The saturation field of the extended Hubbard model of polyacene

An infinite chain of C4H2 units is modelled by one π orbital on each of the sites A, B, C, D (carbon). Each cell's bonds, with the far end's cell offset in brackets, are of two types:
  α: A–B, C–D, B–A(1), D–C(1), with t = 2.4
  β: A–C, with t = 2.2
Coordination numbers are 3 for A and C, and 2 for B and D.

  H = Σ_bonds [−t T_ij + V q_i q_j] + Σ_sites (U/2) q_i²,

with T_ij = Σ_σ (c†_iσ c_jσ + h.c.) and q_i = n_i − 1. Here V = 4 and U = 10. Energies are in eV. There is n = 1 electron per site. A field adds −ω times the total Sᶻ. What is the least ω = ω_c at which the state with all spins up is a ground state?

Bounds are rounded outwards (lower ones down, upper ones up), and Lanczos's values of Δ up. Percentages come from the printed bounds.

A lower bound on ω_c. The polarized state cannot hop, and is an eigenstate of H with energy 0 per site. If one flipped spin changes H by Δ, a dilute gas of them wins for ω < −Δ. Apply 3 S⁻_A − 2 S⁻_B − 3 S⁻_C + 2 S⁻_D, summed over the cells R with phase exp(ikR) at k = 0. Lanczos's recursion from this state has the diagonal elements 0, 6, ≈10.000, ≈9.9695, ≈9.8969 and squared couplings 18756/325, ≈35.674, ≈50.386, ≈30.419. Numbers marked ≈ are rounded from exact fractions, which the later steps use. Two vectors give Δ = 3 − √(9 + 18756/325) ≤ −5.1676, and further ones −5.9449, −6.1402 and −6.1726.
A larger basis has every configuration, up to translation, that H reaches in a few steps from a flip within one site. With 160 of them, the lowest Δ is about −6.180 at k = 0, −6.122 at π/6, −5.953 at π/3, −5.687 at π/2, −5.353 at 2π/3, −5.023 at 5π/6 and −4.864 at π. At k = 0 the proved bounds are:
steps | configurations | ω_c is at least
1 | 14 | 5.1676
2 | 30 | 5.9469
3 | 48 | 6.1468
4 | 64 | 6.1738
6 | 96 | 6.1797
9 | 144 | 6.1799
Going on to 192 configurations adds nothing at this precision.
The flip can also fall apart. A hole at k = 0 changes H by at most −1.0244, and a distant down electron at k = 0 by at most −1.0244, so ω_c ≥ 2.0488, which is no better.

An upper bound. Spread the terms of one cell of H − ωSᶻ over equivalent places in a cluster operator h, or in several (I, II, …). The whole is then a positive sum of symmetric copies of these, so if all spins up is lowest in each, it is an exact ground state. The table has the least ω for which this was proved, with each type of term's total shared equally and with the shares optimized. In equal sharing, each of several clusters counts once for every symmetric copy that it has per cell. The equivalent sites are A ~ C and B ~ D. Sites are named by position, so B1 is site B of cell 1.
row | sites | bonds | equal weights | optimized | excess over 6.1799 | seconds
(a) | A0 B0; A0 C0 | 1α; 1β | 14.238 | 12.004 | 94% | 0.2
(b) | A0 B0 C0 | 1α 1β | 14.227 | 9.582 | 55% | 0.2
(c) | A0 B0 C0 D0 | 2α 1β | 9.493 | 9.493 | 54% | 0.2
(d) | B0 A1 B1 C1 | 2α 1β | 12.244 | 8.047 | 30% | 0.2
(e) | A0 B0 C0 D0 A1 | 3α 1β | 9.502 | 7.680 | 24% | 0.6
(f) | A0 B0 A1 B1 C1 | 3α 1β | 10.788 | 7.215 | 17% | 1
(g) | A0 B0 C0 D0 A1 C1 | 4α 2β | 7.511 | 7.511 | 22% | 1
(h) | A0 B0 A1 B1 C1 A2 | 4α 1β | 11.038 | 6.889 | 11% | 1
(i) | A0 B0 C0 D0 A1 B1 C1 | 5α 2β | 8.226 | 6.874 | 11% | 7
(j) | A0 B0 D0 A1 B1 C1 D1 | 5α 1β | 9.558 | 6.840 | 11% | 4

Row (a), with sites numbered from 1 as listed, has bonds α 12 in I and β 12 in II. At ω = 12.01, take
  h on I = −9.6 T_12 + 4.641 q_1² + 10 q_2² + 16 q_1 q_2 − 16.471 Sᶻ_1 − 24.02 Sᶻ_2.
  h on II = −2.2 T_12 + 5.359(q_1² + q_2²)/2 + 4 q_1 q_2 − 7.549(Sᶻ_1 + Sᶻ_2)/2.
All spins up has −20.2455 and −3.7745. With Sᶻ lower by ½, 1, 3/2, … the lowest levels exceed that by about 6.81, 0.01, 28.06, 40.49 on I; 2.37, 0.002, 6.14, 7.55 on II. So ω_c ≤ 12.01. The table's 12.004 has a separate certificate, not shown, with less rounded coefficients.

Row (b) has bonds α 12, β 13. At ω = 9.59, take
  h = −9.6 T_12 − 2.2 T_13 + 10.717 q_1² − 0.717 q_3² + 10 q_2² + 16 q_1 q_2 + 4 q_1 q_3 − 17.072 Sᶻ_1 − 2.108 Sᶻ_3 − 19.18 Sᶻ_2.
All spins up has −19.18. The levels exceed that by about 0.004, 0.01, 0.75, 3.01, 29.69, 38.36. So ω_c ≤ 9.59. The table's 9.582 has a separate certificate.

Row (f) has bonds α 12 23 34, β 35. At ω = 7.22, take
  h = −2.433 T_12 − 6.478 T_23 − 0.689 T_34 − 2.2 T_35 − 0.484 q_1² + 9.579 q_3² + 0.905 q_5² + 9.1 q_2² + 0.9 q_4² + 3.193 q_1 q_2 + 4.716 q_2 q_3 + 8.091 q_3 q_4 + 4 q_3 q_5 − 2.427 Sᶻ_1 − 9.575 Sᶻ_3 − 2.438 Sᶻ_5 − 13.41 Sᶻ_2 − 1.03 Sᶻ_4.
All spins up has −14.44. The levels exceed that by about 0.23, 0.004, 0.006, 0.06, 1.00, 2.41, 6.37, 8.47, 24.21, 28.88. So ω_c ≤ 7.22. The table's 7.215 has a separate certificate.

Row (h) has bonds α 12 23 34 46, β 35. At ω = 6.89, take
  h = −4.523(T_12 + T_46)/2 − 5.077(T_23 + T_34)/2 − 2.2 T_35 − 0.047(q_1² + q_6²)/2 + 9.182 q_3² + 0.865 q_5² + 10(q_2² + q_4²)/2 − 0.219(q_1 q_2 + q_4 q_6)/2 + 16.219(q_2 q_3 + q_3 q_4)/2 + 4 q_3 q_5 − 4.182(Sᶻ_1 + Sᶻ_6)/2 − 7.146 Sᶻ_3 − 2.452 Sᶻ_5 − 13.78(Sᶻ_2 + Sᶻ_4)/2.
All spins up has −13.78. The levels exceed that by about 0.28, 0.0008, 0.23, 0.39, 0.95, 1.28, 4.58, 6.72, 11.99, 15.33, 24.56, 27.56. So ω_c ≤ 6.89. The table's 6.889 has a separate certificate.

Row (j) is best, and equal weights reach only 7.511. Result: 6.1799 ≤ ω_c ≤ 6.84 eV. So no larger complex can lie more than 0.6601 per flip below the best of the trial states. The upper bound comes from row (j), by a separate certificate that is not shown.